Bounds on the charge gap of a C₁₂H₁₂ non-Kekulé diradical with one square in the Hubbard model

The molecule is C₁₂H₁₂, with the SMILES [CH2]C([CH2])=C1C=C(C=CC=C)C1=C. Its 12 carbons, numbered in that order, have one π orbital each, and the 12 bonds are 1–2–3, 4–5–…–10, 11–12, 2–4, 4–11 and 6–11. The Hamiltonian is H = −t Σ hᵢⱼ + U Σ nᵢ↑nᵢ↓, where hᵢⱼ = Σσ (c†ᵢσ cⱼσ + h.c.) hops along a bond. Here t = 1 and U = 4, so energies are in units of t.

E(N) is the lowest energy of this finite lattice model with N π electrons and any spin. We bound Δ = E(13) + E(11) − 2E(12), the model's ionization energy less its electron affinity.

Bounds are rounded outwards (lower ones down, upper ones up). Differences and percentages come from the printed numbers.

The Hückel levels are ±2.4122, ±1.7321, ±1.4571, ±0.8494, ±0.5801 and 0 (twice), so 12 free electrons leave an open shell, with two in the two orbitals at 0. The graph is bipartite, so particle–hole symmetry gives E(13) = E(11) + 4.

energy | N = 11 | N = 12 | N = 13 | second difference
free electrons | −14.0618 | −14.0618 | −14.0618 | 0.0000
least interaction energy | 0 | 0 | 4 | 4
best determinant found (upper bounds) | −6.285 | −5.436 | −2.285 | 2.302
Lanczos vector (upper bounds) | −7.721 | −6.512 | −3.721 | 1.582

The Lanczos vectors have spins 1/2, 1 and 1/2. To prove Δ > 0, lower bounds on E(11) and E(13) must add up to more than 2×(−6.512) = −13.024. For each N we minimize ⟨H⟩ over moments for which ⟨A†B⟩ is a positive semidefinite matrix and ⟨A†(Σnᵢ − N)⟩ = 0, averaging over the symmetry (1↔3), and verify the dual solution in interval arithmetic. For N = 11 and 13 every multiplet has a member with total Sᶻ = ½, so that is fixed too. Rung 0 draws A and B from 1, cᵢσ, nᵢ, nᵢ↑nᵢ↓, cᵢ↑cᵢ↓ and the spins Sᵢ, and each later rung adds a family, all together with adjoints, spin-rotated images and i ↔ j.

rung | added | most moments | seconds | E(11) ≥ | E(12) ≥ | E(13) ≥ | Δ ≥ | Δ ≤
0 | – | 758 | 1.4 | −14.062 | −14.062 | −10.062 | −11.100 | 16.682
1 | nᵢ↓cᵢ↑ on the 12 atoms | 1092 | 1.7 | −9.064 | −7.694 | −5.064 | −1.104 | 3.946
2 | Sᶻᵢcⱼ↑ + S⁻ᵢcⱼ↓ on the 12 bonds | 2353 | 13 | −8.381 | −7.028 | −4.381 | 0.262 | 2.614
3 | c†ᵢσ cⱼσ′ and cᵢσ cⱼσ′ on the 12 bonds | 4060 | 55 | −8.325 | −6.929 | −4.325 | 0.374 | 2.416

Rung 2 is the first to prove Δ > 0. By the last, 12 electrons are favoured over both 11 and 13 for every chemical potential between −6.512 + 8.325 = 1.813 and −4.325 + 6.512 = 2.187. The last brackets on the three energies are 0.604, 0.417 and 0.604 wide, which makes that on Δ 2.042 wide, or 129% of the trial states' |Δ|.

Rung 2 gives these bounds when it is told less about the sector.

rung 2 with | E(11) ≥ | E(12) ≥ | E(13) ≥ | Δ ≥ | Δ ≤
no condition on Sᶻ | −8.413 | −7.028 | −4.413 | 0.198 | 2.614
only ⟨Σnᵢ⟩ = N | −8.413 | −7.028 | −4.413 | 0.198 | 2.614

These are some of the last rung's uncertified moments, with the symmetry-averaged trial states' in brackets.

moment | N = 11 | N = 12 | N = 13
⟨n₁⟩ | 0.948 (0.962) | 1.000 (1.000) | 1.052 (1.038)
⟨n₂⟩ | 0.912 (0.938) | 1.000 (1.000) | 1.088 (1.062)
⟨n₄⟩ | 0.873 (0.834) | 1.000 (1.000) | 1.127 (1.165)
⟨n₅⟩ | 0.899 (0.917) | 1.000 (1.000) | 1.101 (1.083)
⟨n₆⟩ | 0.876 (0.806) | 1.000 (1.000) | 1.124 (1.194)
⟨n₇⟩ | 0.901 (0.887) | 1.000 (1.000) | 1.099 (1.113)
⟨n₈⟩ | 0.895 (0.861) | 1.000 (1.000) | 1.105 (1.139)
Σ⟨nᵢ↑nᵢ↓⟩ | 0.782 (0.915) | 1.049 (1.094) | 1.782 (1.915)

For other values of U rung 2 gives:

U | E(11) | E(12) | E(13) | Δ ≥ | trial Δ | Δ ≤
1 | [−11.986, −11.873] | [−11.626, −11.501] | [−10.986, −10.873] | 0.030 | 0.256 | 0.506
2 | [−10.430, −10.129] | [−9.693, −9.412] | [−8.430, −8.129] | −0.036 | 0.566 | 1.128
8 | [−6.348, −5.406] | [−4.316, −3.777] | [1.652, 2.594] | 2.858 | 4.742 | 5.820
16 | [−4.870, −3.889] | [−2.336, −1.985] | [11.130, 12.111] | 10.230 | 12.192 | 12.894